Handy–Bessis bounds for the potential −2/r − r + r² (three dimensions, ℓ = 0)

A particle in three dimensions has H = ½p² + V(r), with V = −2/r − r + r² and ħ = m = 1. Its angular momentum is ℓ = 0. Bound the lowest level of this sector, E₀.

Bounds, including derived ones, are rounded outwards (lower ones down, upper ones up). Widths and widening factors come from the printed numbers.

The reduced radial function u obeys −0.5u″ + Uu = Eu, with U = V, and vanishes at the origin like r. The lowest state has no node, so μₜ = ∫rᵗ Gu dr, with G = r, are the moments of a positive measure. For a test function Gh, (H − E)Gh = GR with
  R = −0.5h″ − r⁻¹h′ + (r² − r − 2r⁻¹ − E)h.
At E = E₀, ∫GRu dr = 0. Taking h = rᵗ gives
  μₜ₊₂ − μₜ₊₁ − Eμₜ − 2μₜ₋₁ − 0.5t(t + 1)μₜ₋₂ = 0
With μ₀ = 1, in terms of E, μ₁ and μ₋₁,
  μ₂ = E + μ₁ + 2μ₋₁
  μ₃ = 2 + E + μ₁ + Eμ₁ + 3μ₋₁
  μ₄ = 5 + E + E² + 3μ₁ + 2Eμ₁ + 3μ₋₁ + 2Eμ₋₁
  μ₅ = 5 + 5E + 2E² + 11μ₁ + 3Eμ₁ + E²μ₁ + 7μ₋₁ + 5Eμ₋₁

Their Hankel matrix must be positive, also when weighted by r⁻¹. For instance,
  μ₂ − μ₁² = E + μ₁ + 2μ₋₁ − μ₁² ≥ 0
  μ₁μ₃ − μ₂² = −E² + 2μ₁ − Eμ₁ − 4Eμ₋₁ + Eμ₁² − μ₁μ₋₁ − 4μ₋₁² ≥ 0
Where that fails, some h has R > 0, which the integral above forbids at E₀. At E = −3,
  h = r⁴ − 6r³ + 14r² − 15.4r + 7.6
  h′ = 4r³ − 18r² + 28r − 15.4
  h″ = 12r² − 36r + 28
  R = r⁶ − 7r⁵ + 23r⁴ − 49.4r³ + 67r² − 45.8r + 11.6 + 0.2r⁻¹
R is positive for r > 0, with minimum 0.16 at r ≈ 0.742. As h > 0 too, the local energy E + R/h exceeds E, and E₀ > −3 (Barta).
At E = −1.3,
  h = r⁴ + 200r³ − 1200r² + 2500r − 1730
  h′ = 4r³ + 600r² − 2400r + 2500
  h″ = 12r² + 1200r − 2400
  R = r⁶ + 199r⁵ − 1398.7r⁴ + 3958r³ − 6200r² + 6180r − 3649 + 960r⁻¹
R is positive for r > 0, with minimum 43 at r ≈ 0.870. Here h changes sign at r ≈ 1.50. Kept only where h < 0, so that hR < 0, the test function is a trial state of energy below E, so E₀ < −1.3.
The table has the best bounds found as more moments are used, each with an exactly checked h. Diagonalization guides the search for E. The interval's width is relative to the first excitation energy in this sector, E₁ − E₀ ≈ 3.24.

moments up to | matrix size | E₀ | width | seconds
r² | 2 | none | — | 0.009
r⁴ | 3 | ≥ −8.3 | — | 0.02
r⁶ | 4 | [−2.8, −1.5] | 0.40 | 0.02
r⁸ | 5 | [−2.16, −1.97] | 0.059 | 0.02
r¹⁰ | 6 | [−2.081, −2.051] | 0.0093 | 0.03
r¹² | 7 | [−2.0717, −2.0688] | 9.0×10⁻⁴ | 0.03
r¹⁴ | 8 | [−2.07094, −2.07057] | 1.1×10⁻⁴ | 0.04
r¹⁶ | 9 | [−2.070821, −2.070775] | 1.4×10⁻⁵ | 0.05
r²⁰ | 11 | [−2.07080960, −2.07080910] | 1.5×10⁻⁷ | 0.07

With moments up to r⁸: leaving out the matrix weighted by r⁻¹ widens the interval to [−2.16, 2.7], by a factor of 26. Any positive factor may multiply both the measure and the test function, which changes the recursion. With moments up to r⁸, and factors scaled to the diagonalized state's size:

factor | E₀ | width
exp(−r) | [−2.0727, −2.056] | 0.0052
exp(−2r) | [−2.0754, −2.0700] | 0.0017
exp(−6r) | [−2.107, −1.95] | 0.048
exp(−0.6r²) | [−2.111, −2.01] | 0.031
exp(−1.4r²) | ≤ −2.059 | —
exp(−3r²) | ≤ −1.91 | —

With the factor exp(−2r),
  R = −0.5h″ + (2 − r⁻¹)h′ + (r² − r − 2 − E)h
  μₜ₊₂ − μₜ₊₁ − [2 + E]μₜ + 2tμₜ₋₁ − 0.5t(t + 1)μₜ₋₂ = 0
At E = −2.08,
  h = r⁴ − 3.7r³ + r² − 0.15r + 17.6
  h′ = 4r³ − 11.1r² + 2r − 0.15
  h″ = 12r² − 22.2r + 2
  R = r⁶ − 4.7r⁵ + 4.78r⁴ + 6.554r³ − 14.37r² + 8.588r − 1.892 + 0.15r⁻¹
R is positive for r > 0, with minimum 0.0040 at r ≈ 0.782. Also h > 0, so E₀ > −2.08.
At E = −2,
  h = r⁴ + 1000r³ + 100r² − 60r − 7000
  h′ = 4r³ + 3000r² + 200r − 60
  h″ = 12r² + 6000r + 200
  R = r⁶ + 999r⁵ − 900r⁴ − 152r³ − 950r² + 1400r − 420 + 60r⁻¹
R is positive for r > 0, with minimum 25 at r ≈ 0.927. Here h changes sign at r ≈ 1.89, so E₀ < −2.

moments up to | E₀ with this factor | width | seconds
r² | none | — | 0.09
r⁴ | [−2.26, −1.98] | 0.086 | 0.02
r⁶ | [−2.078, −2.024] | 0.017 | 0.02
r⁸ | [−2.0754, −2.0700] | 0.0017 | 0.03
r¹⁰ | [−2.07088, −2.0701] | 2.4×10⁻⁴ | 0.03
r¹² | [−2.07088, −2.070800] | 2.5×10⁻⁵ | 0.03
r¹⁴ | [−2.0708110, −2.070801] | 3.1×10⁻⁶ | 0.04
r¹⁶ | [−2.0708102, −2.07080916] | 3.2×10⁻⁷ | 0.05
r²⁰ | [−2.07080944, −2.07080942] | 6.2×10⁻⁹ | 0.08

E₀ is concave in the coefficient of r² in V, with slope ⟨r²⟩. The same method gives E₀ ≥ −2.1269134 at 0.9 and E₀ ≥ −2.0167543 at 1.1. The chords to E₀ ≤ −2.07080942 at 1 put ⟨r²⟩ in [0.540, 0.562], and diagonalization gives 0.550.

Perturbation theory about the Coulomb potential −2/r, whose lowest state is r exp(−2r), multiplies that state by 1 + h₁ + h₂ + …, with
  h₁ = −(1/6)r³
  h₂ = (675r² + 450r³ + 270r⁴ + 144r⁵ + 160r⁶)/11520
Its partial sums, of the terms as rounded, compare with the best bounds on E₀ as follows.

order | energy term | sum | (sum − nearer bound)/(E₁ − E₀)
0 and 1 | −2 | −2.0000 | 0.022
2 | −45/256 ≈ −0.1758 | −2.1758 | −0.032
3 | 1665/4096 ≈ 0.4065 | −1.7693 | 0.093
4 | ≈ −1.6759 | −3.4452 | −0.42
5 | ≈ 10.3542 | 6.9090 | 2.8
6 | ≈ −88.3138 | −81.4048 | −24

Let E* be the lowest level for ℓ = 1. With test functions r² exp(−2r) h,
  R = −0.5h″ + (2 − 2r⁻¹)h′ + (r² − r − 2 + 2r⁻¹ − E)h
  μₜ₊₂ − μₜ₊₁ − [2 + E]μₜ + 2(t + 1)μₜ₋₁ − 0.5t(t + 3)μₜ₋₂ = 0
  μ₂ = 2 + E + μ₁ − 2μ₋₁
  μ₃ = −2 + E + 3μ₁ + Eμ₁
  μ₄ = 7 + 5E + E² − μ₁ + 2Eμ₁ − 4μ₋₁ − 2Eμ₋₁
At E = 0.4,
  h = r⁴ − 5.3r³ + 6r² + 2.4r + 5
  h′ = 4r³ − 15.9r² + 12r + 2.4
  h″ = 12r² − 31.8r + 12
  R = r⁶ − 6.3r⁵ + 8.9r⁴ + 19.12r³ − 68.2r² + 72.94r − 32.4 + 5.2r⁻¹
R is positive for r > 0, with minimum 0.025 at r ≈ 1.30. Also h > 0, so E* > 0.4.
At E = 0.45,
  h = r⁶ − 8.3r⁵ + 22r⁴ − 16.7r³ + 5.8r² − 26.2r − 21.4
  h′ = 6r⁵ − 41.5r⁴ + 88r³ − 50.1r² + 11.6r − 26.2
  h″ = 30r⁴ − 166r³ + 264r² − 100.2r + 11.6
  R = r⁸ − 9.3r⁷ + 27.85r⁶ − 4.365r⁵ − 158r⁴ + 394.915r³ − 451.01r² + 270.69r − 81.37 + 9.6r⁻¹
R is positive for r > 0, with minimum 0.010 at r ≈ 1.00. Here h changes sign at r ≈ 3.14, so E* < 0.45.
Moments up to r²⁰ put E* in [0.44501860, 0.44501880], and E* − E₀ in [2.51582802, 2.51582824].